Order of two Bloch levels at Γ in a body-centred cubic lattice with space group Ia3̄

A particle in the infinite continuum has H = −∇² + V, with

V = 0.8 C₁ + 0.8 C₂ + 0.5 C₃
C₁ = cos 2x + cos 2y + cos 2z
C₂ = sin 2x cos y sin z + cyclic
C₃ = cos(2x + 2y) + cos(2x − 2y) + cyclic

Lengths are in units of a/2π and energies of (2πħ/a)²/2m, for a cube of side a. Reciprocal vectors G = (h, j, l) have integer entries with h + j + l even, and |G|² = h² + j² + l².

At Bloch vector k = (0, 0, 0), sector A is even under (x, y, z) → (x, y + π, −z) and (x + π, −y, z), and odd under (−x, y, z + π). Sector B is even under (−x, −y + π, z), and odd under (y, z + π, −x). Bound their lowest levels, E_A and E_B, and Δ = E_B − E_A. “+ cyclic” adds the two images, under x → y → z → x, of all the terms before it in its sum.

Bounds are rounded outwards (lower ones down, upper ones up), and each term in a sum's upper bound is rounded up. Percentages, and bounds on Δ for this V, come from the printed numbers.

Term by term V ≥ −(0.8×3 + 0.8×3 + 0.5×6) = −7.8, and subdividing the cell proves V ≥ v = −2.14.

Sector A has symmetrized waves of kinetic energy 2, 4, 6, …, of which 15 are needed.

function | kinetic energy t | mean square
f₁ = cos y sin z | 2 | 1/4
f₂ = sin 2x | 4 | 1/2
f₃ = cos 2x cos y sin z | 6 | 1/8
f₄ = cos x sin 2y cos z | 6 | 1/8
f₅ = sin x sin y sin 2z | 6 | 1/8
f₆ = sin 2x cos 2y | 8 | 1/4
f₇ = sin 2x cos 2z | 8 | 1/4
f₈ = cos 3y sin z | 10 | 1/4
f₉ = cos y sin 3z | 10 | 1/4
f₁₀ = sin 2x cos 2y cos 2z | 12 | 1/8
f₁₁ = cos 2x cos 3y sin z | 14 | 1/8
f₁₂ = cos 2x cos y sin 3z | 14 | 1/8
f₁₃ = sin x sin 3y sin 2z | 14 | 1/8
f₁₄ = cos x sin 2y cos 3z | 14 | 1/8
f₁₅ = cos 3y sin 3z | 18 | 1/4

C₁f₁ = f₃ + (1/2) f₈ + (1/2) f₉
C₂f₁ = (1/4) f₂ + (1/4) f₄ + (1/4) f₅ + (1/4) f₆ − (1/4) f₇ − (1/4) f₁₀ + (1/4) f₁₃ − (1/4) f₁₄
C₃f₁ = −(1/2) f₁ − (1/2) f₈ + (1/2) f₉ + f₁₁ + f₁₂ + (1/2) f₁₅
Vf₁ = −0.25 f₁ + 0.2 f₂ + 0.8 f₃ + 0.2 f₄ + 0.2 f₅ + 0.2 f₆ − 0.2 f₇ + 0.15 f₈ + 0.65 f₉ − 0.2 f₁₀ + 0.5 f₁₁ + 0.5 f₁₂ + 0.2 f₁₃ − 0.2 f₁₄ + 0.25 f₁₅

So f₁ has energy θ = 2 − 0.25 = 1.75, and squared couplings (after normalization) w₂ = 0.2²×2 = 0.08, w₃ = 0.8²/2 = 0.32, w₄ = 0.2²/2 = 0.02, w₅ = 0.2²/2 = 0.02, w₆ = 0.2² = 0.04, w₇ = 0.2² = 0.04, w₈ = 0.15² = 0.0225, w₉ = 0.65² = 0.4225, w₁₀ = 0.2²/2 = 0.02, w₁₁ = 0.5²/2 = 0.125, w₁₂ = 0.5²/2 = 0.125, w₁₃ = 0.2²/2 = 0.02, w₁₄ = 0.2²/2 = 0.02 and w₁₅ = 0.25² = 0.0625. Orthogonal to f₁, H ≥ t + v ≥ 4 − 2.14 = 1.86. By the Schur complement, any E below 1.86 with Σ w/(t + v − E) ≤ θ − E is a lower bound. At E = 1.33 the sum is 0.08/0.53 + 0.36/2.53 + 0.08/4.53 + 0.445/6.53 + 0.02/8.53 + 0.29/10.53 + 0.0625/14.53 ≤ 0.151 + 0.143 + 0.018 + 0.069 + 0.003 + 0.028 + 0.005 = 0.417, and θ − E = 0.42, so E_A ≥ 1.33. Temple's inequality, with variance Σw = 1.3375 and the second level at least 1.86, gives 1.75 − 1.3375/0.11 ≥ −10.41. V averages −0.25 in f₃, so f₁ + u f₃ has energy (1.75 + 0.8 u + 2.875 u²)/(1 + 0.5 u²), and u = −0.2 gives E_A ≤ 1.68.

Sector B starts at t = 2, 6, 10, …, of which eight are needed.

function | t | mean square
g₁ = sin(x + y) + sin(x − y) + cyclic | 2 | 3
g₂ = cos 2x sin y cos z + cyclic | 6 | 3/8
g₃ = sin(3x + y) + sin(3x − y) + cyclic | 10 | 3
g₄ = sin(3x + z) − sin(3x − z) + cyclic | 10 | 3
g₅ = sin 2x sin 2y sin 2z | 12 | 1/8
g₆ = cos 3x cos 2y sin z + cyclic | 14 | 3/8
g₇ = sin 3x cos y cos 2z + cyclic | 14 | 3/8
g₈ = sin(3x + 3y) + sin(3x − 3y) + cyclic | 18 | 3

C₁g₁ = 2 g₂ + (1/2) g₃ + (1/2) g₄
C₂g₁ = (1/2) g₁ + (1/4) g₃ − (1/4) g₄ + (3/2) g₅ − (1/2) g₆ − (1/2) g₇
C₃g₁ = −(1/2) g₁ + (1/2) g₃ − (1/2) g₄ + 2 g₆ + 2 g₇ + (1/2) g₈
Vg₁ = 0.15 g₁ + 1.6 g₂ + 0.85 g₃ − 0.05 g₄ + 1.2 g₅ + 0.6 g₆ + 0.6 g₇ + 0.25 g₈

Here θ = 2 + 0.15 = 2.15, and w₂ = 1.6²/8 = 0.32, w₃ = 0.85² = 0.7225, w₄ = 0.05² = 0.0025, w₅ = 1.2²/24 = 0.06, w₆ = 0.6²/8 = 0.045, w₇ = 0.6²/8 = 0.045 and w₈ = 0.25² = 0.0625. E must stay below 6 − 2.14 = 3.86. At E = 1.84 the sum is 0.32/2.02 + 0.725/6.02 + 0.06/8.02 + 0.09/10.02 + 0.0625/14.02 ≤ 0.159 + 0.121 + 0.008 + 0.009 + 0.005 = 0.302, and θ − E = 0.31, so E_B ≥ 1.84. Temple's inequality, with variance Σw = 1.2575, gives 2.15 − 1.2575/1.71 ≥ 1.41. V averages 0.4 in g₃, so g₁ + u g₃ has energy (2.15 + 1.7 u + 10.4 u²)/(1 + u²), and u = −0.1 gives E_B ≤ 2.07.

So far 0.16 ≤ Δ ≤ 0.74, which already puts A lower. Now let P project on a sector's n functions of least kinetic energy, listed above or not. Ritz's upper bound ignores the rest. Schur's lower bound keeps the couplings to them, but lowers V to −2.14 among them. Aronszajn's lowers W = V + 2.14 ≥ 0 to WP(PWP)⁻¹PW, and also bounds the second level, which Temple's inequality needs.

sector | n | Ritz (upper) | Schur | Aronszajn | Temple | (upper − best lower)/splitting | time
A | 1 | 1.75 | 1.33 | 1.39 | −3.50 | 85% | 5 ms
A | 5 | 1.64 | 1.52 | 1.53 | 1.25 | 26% | 4 ms
A | 16 | 1.5579 | 1.5532 | 1.5532 | 1.5257 | 1.1% | 6 ms
A | 39 | 1.553827 | 1.553744 | 1.553745 | 1.552780 | 0.019% | 9 ms
A | 94 | 1.55375164 | 1.55375140 | 1.55375140 | 1.55374646 | 5.7×10⁻⁵% | 24 ms
B | 1 | 2.15 | 1.84 | 1.88 | 1.50 | 64% | 3 ms
B | 4 | 1.989 | 1.975 | 1.975 | 1.947 | 3.3% | 5 ms
B | 9 | 1.97824 | 1.97767 | 1.97769 | 1.97467 | 0.13% | 4 ms
B | 20 | 1.9777571 | 1.9777498 | 1.9777499 | 1.9776856 | 0.0017% | 6 ms

Hence 0.42399826 ≤ Δ ≤ 0.42400570, and A is lower. Among all the levels at this k (uncertified), E_A is shared by bands 7 to 9 and E_B is band 10.

First-order perturbation theory gives Δ = 0.4. Second order gives 1.75 − 0.08/2 − 0.36/4 − 0.08/6 − 0.445/8 − 0.02/10 − 0.29/12 − 0.0625/16 ≈ 1.521 for A, which is provably too low, by about 7.7% of |Δ|. For B it gives 2.15 − 0.32/4 − 0.725/8 − 0.06/10 − 0.09/12 − 0.0625/16 ≈ 1.962, which is provably too low, by about 3.7% of |Δ|.

By Hellmann–Feynman, ⟨C⟩ is a level's slope in that term's amplitude. The means in the converged states are uncertified, and the last column is proved.

term | mean in f₁ | in state A | in g₁ | in state B | Δ without the term
C₁ | 0 | −0.24 | 0 | −0.26 | [0.432, 0.433]
C₂ | 0 | −0.15 | 1/2 | 0.43 | [−0.000001, 0.000001]
C₃ | −1/2 | −0.61 | −1/2 | −0.63 | [0.434, 0.435]